Do 5fσ and 5gσ cross in MgH¹²⁺?

An electron in ℝ³ has H = −½Δ − 12/r_A − 1/r_B in atomic units, with A and B fixed R apart. In ξ = (r_A+r_B)/R and η = (r_B−r_A)/R, the level 5fσ has axial angular momentum m = 0, one node in ξ and 3 nodes in η, and 5gσ has m = 0, no node in ξ and 4 nodes in η (the names are those of the united atom). Are their energies E(R) ever equal?

Bounds are rounded outwards (lower ones down, upper ones up). The column "apart by at least" and the percentage come from the printed bounds.

5fσ starts from charge 13's 5f as −169/50 − 0.1030R². 2sσ, 3pσ, 4dσ and 5fσ never cross, so at large R they end at −18 (n = 2 on A), −8 (n = 3 on A), −9/2 (n = 4 on A) and −72/25 (n = 5 on A), 5fσ with parabolic numbers n₁ = 1, n₂ = 3. There it is about −72/25 − 1/R − 5/(4R²).
5gσ starts from charge 13's 5g as −169/50 − 0.04682R². 1sσ, 2pσ, 3dσ, 4fσ and 5gσ never cross, so at large R they end at −72 (n = 1 on A), −18 (n = 2 on A), −8 (n = 3 on A), −9/2 (n = 4 on A) and −72/25 (n = 5 on A), 5gσ with parabolic numbers n₁ = 0, n₂ = 4. There it is about −72/25 − 1/R − 5/(2R²).
These series put 5fσ lower at small R and 5gσ lower at large R.

With E = −2p²/R², 2r_Ar_B(H−E) is the sum of X = −∂(ξ²−1)∂ + p²(ξ²−1) − 13Rξ on ξ > 1 and Y = −∂(1−η²)∂ + p²(1−η²) − 11Rη on |η| < 1. 5fσ pairs X's second eigenvalue α with Y's fourth β, and 5gσ the lowest with the fifth. As α + β grows with p and vanishes at the level, a level is above a trial energy exactly when its α + β > 0 there. On Laguerre and Legendre series, X and Y are diagonal plus a sum of squares. Dropping the squares beyond a cut gives exact floors under α and β, and zeroing the coefficients beyond it gives ceilings.
At R = 1.5 and p = 2, 5fσ has α ≤ −17.29 and β ≤ 17.09, so α + β ≤ −0.2; 5gσ has α ≥ −23.6 and β ≥ 23.7, so α + β ≥ 0.1. So 5fσ < −2(2/1.5)² < 5gσ.
At R = 2 and p = 2.7, 5fσ has α ≥ −19.9 and β ≥ 20.5, so α + β ≥ 0.6; 5gσ has α ≤ −26.95 and β ≤ 26.73, so α + β ≤ −0.22. So 5gσ < −2(2.7/2)² < 5fσ.
Hence they cross between 1.5 and 2. At 2, cuts at N Laguerre and L Legendre terms give:
N | L | 5gσ | 5fσ | apart by at least | time
3 | 6 | [−6.18, −3.22] | [−3.82, −3.26] | overlap | 10 ms
3 | 8 | [−3.88, −3.66] | [−3.64, −3.44] | 0.02 | 10 ms
4 | 10 | [−3.705, −3.702] | [−3.515, −3.512] | 0.187 | 10 ms

Bisecting [1.5, 2], with cuts that enclose each level to 1/30 of their difference before rounding:
R | 5fσ | 5gσ | lower | N, L (each the larger of the two levels')
1.8 | [−3.562, −3.559] | [−3.626, −3.624] | 5gσ | 5, 10
1.6 | [−3.597, −3.595] | [−3.558, −3.556] | 5fσ | 5, 10
1.7 | [−3.5795, −3.5793] | [−3.5889, −3.5888] | 5gσ | 5, 11
1.65 | [−3.589, −3.587] | [−3.573, −3.572] | 5fσ | 5, 10
1.68 | [−3.58298, −3.58296] | [−3.58211, −3.58208] | 5fσ | 5, 11
1.69 | [−3.5813, −3.5812] | [−3.5855, −3.5854] | 5gσ | 5, 11
1.685 | [−3.5821, −3.5820] | [−3.5838, −3.5837] | 5gσ | 5, 11
A crossing lies in [1.68, 1.685], a range of 0.30%. The product RE falls as R grows, by the virial theorem, so the energy there is between 1.685×(−3.5821)/1.68 ≥ −3.593 and 1.68×(−3.5829)/1.685 ≤ −3.572, using long cuts for 5fσ's floor at 1.685 and its ceiling at 1.68.

There, uncertified, 5fσ has kinetic energy 3.29, ⟨ξ⟩ = 1.76 and ⟨η⟩ = −0.35 in its eigenfunctions of X and Y, and 5gσ has 4.15, 1.87 and −0.26, so the slopes differ by 0.86/1.68 ≈ 0.51. Both have m = 0, yet the non-crossing rule fails, because α is a further conserved quantity: about −18.3 for 5fσ and −24.7 for 5gσ.

Since RE falls, on a stretch [x, y] the difference 5fσ − 5gσ is at least (y × 5fσ's floor at y − x × 5gσ's ceiling at x)/y:
on [3.41, 4], (3.41×3.79 − 4×3.2)/4 ≥ 0.0309;
on [2.89, 3.41], (2.89×3.89 − 3.41×3.26)/3.41 ≥ 0.0368;
on [2.54, 2.89], (2.54×3.87 − 2.89×3.33)/2.89 ≥ 0.0713;
on [2.32, 2.54], (2.32×3.81 − 2.54×3.39)/2.54 ≥ 0.0900;
on [2.17, 2.32], (2.17×3.76 − 2.32×3.44)/2.32 ≥ 0.0768;
on [2.06, 2.17], (2.06×3.72 − 2.17×3.48)/2.17 ≥ 0.0514;
on [2, 2.06], (2×3.7 − 2.06×3.5)/2.06 ≥ 0.0922.
That excludes a crossing from 2 to 4.